A static Holstein distortion of the Hubbard model on the diamond chain at n = 1

Spin-½ electrons move on an infinite one-dimensional lattice with sites A, B and C in each cell. Each cell's bonds, with the far end's cell offset in brackets, are A–B, A–C, B–A(1), C–A(1). Coordination numbers are 4 for A, and 2 for B and C.

  H = −Σ_bonds t T_ij + Σ_sites (U/2) q_i²,

with T_ij = Σ_σ (c†_iσ c_jσ + h.c.) and q_i = n_i − 1. Here t = 1 and U = 3. There is n = 1 electron per site, and e is the ground-state energy per site. A static distortion adds u n_i to H on B, and subtracts it on C, at an elastic cost Ku² per site, with |u| ≤ 4. For which K does the minimum of Φ = e(u) + Ku² provably lie at u ≠ 0, and where?

Bounds on e, Φ and |u| are rounded outwards (lower ones down, upper ones up), and the limits on K down. Gaps come from the printed numbers.

Lower bounds come from Anderson's argument. In a symmetry-averaged state equivalent terms have equal means, so one cell of H − μ Σ q_i has the same mean as any cluster operator h with the same total coefficient for each type of term. That mean is at least the lowest level of h over all particle numbers. The equivalent sites are B ~ C. At u ≠ 0 only the symmetries that keep the distortion count, so some types split. The coefficients are optimized on the sites A0 B0 C0 A1, and then on A0 B0 C0 A1 B1 C1 A2, there with T_ij and S_i·S_j allowed on further pairs (S_i the spin at i), in 0.9 s a point. Sites are named by position, so B1 is site B of cell 1. Upper bounds are from matrix-product states of bond dimension up to 56. The gap between the two is given relative to the energy 0.720 that the undistorted trial state gains over uncorrelated sites, filled at random so as to minimize just the on-site terms. At u = 0 these have energy 0.

At u = 0, with sites numbered from 1 as listed, the coefficients on four sites round to
  h = −4(T_12 + T_13 + T_24 + T_34)/4 + 1.5(q_1² + q_4²)/2 + 3(q_2² + q_3²)/2.
With 0, 1, 2, … electrons the lowest levels are about 4.50, 1.34, −1.40, −2.21, −2.718, −2.21, −1.40, 1.34, 4.50. The proved minimum gives e ≥ −2.7185/3 ≥ −0.907.

At u = 2, the coefficients on four sites, at μ = 0, round to
  h = −2(T_12 + T_24)/2 − 2(T_13 + T_34)/2 + 1.5(q_1² + q_4²)/2 + 1.5 q_2² + 1.5 q_3² + 2 q_2 − 2 q_3.
The levels are about 4.50, 0.33, −2.49, −3.04, −3.418, −3.04, −2.49, 0.33, 4.50. The proved minimum gives e ≥ −3.4176/3 ≥ −1.140.

The table's other lower bounds, including all those on 7 sites, come from separate certificates that are not shown. Unless stated otherwise, what follows uses the better lower bound in each row.
u | lower bound, 4 sites | lower bound, 7 sites | upper bound | gap
0 | −0.907 | −0.766 | −0.720 | 6.4%
0.25 | −0.909 | −0.770 | – | –
0.5 | −0.917 | −0.781 | −0.730 | 7.1%
1 | −0.950 | −0.827 | −0.766 | 8.5%
1.5 | −1.008 | −0.910 | −0.851 | 8.2%
2 | −1.140 | −1.042 | −1.004 | 5.3%
2.5 | −1.318 | −1.228 | −1.206 | 3.1%
3 | −1.536 | −1.460 | −1.446 | 1.9%
4 | −2.056 | −2.003 | – | –

The lattice distorts if some trial state has Φ below the lower bound at u = 0:
  u = 0.5: −0.730 is too high
  u = 1: −0.766 is too high
  u = 1.5: (−0.766 + 0.851)/1.5² proves it for K < 0.037
  u = 2: (−0.766 + 1.004)/2² proves it for K < 0.059
  u = 2.5: (−0.766 + 1.206)/2.5² proves it for K < 0.070
  u = 3: (−0.766 + 1.446)/3² proves it for K < 0.075
So u ≠ 0 for every K < 0.075. The bound from four sites would reach K < 0.059. If the trial energy at u = 0 were exact, the limit would be 0.080.

A symmetry reverses u, and e is concave in u since H is linear in it. So between grid points e lies above the chords of the lower bounds. At K = 0.06 the best trial state has Φ ≤ −1.446 + 0.06 × 3² ≤ −0.906.
range of u | slope of the chord | Φ is at least | verdict
0 to 0.25 | −0.016 | −0.768 | excluded
0.25 to 0.5 | −0.044 | −0.768 | excluded
0.5 to 1 | −0.092 | −0.771 | excluded
1 to 1.5 | −0.166 | −0.776 | excluded
1.5 to 2 | −0.264 | −0.802 | excluded
2 to 2.5 | −0.372 | −0.853 | excluded
2.5 to 3 | −0.464 | −0.920 | possible
3 to 4 | −0.543 | −1.043 | possible
Solving for the crossings, and rounding outwards, leaves 2.87 ≤ |u| ≤ 4.

At K = 0.042, u = 3 gives Φ ≤ −1.068, which leaves 2.93 ≤ |u| ≤ 4. At K = 0.1, u = 0 gives Φ ≤ −0.720, which leaves |u| ≤ 1.15. At K = 0.4, u = 0 gives Φ ≤ −0.720, which leaves |u| ≤ 0.38.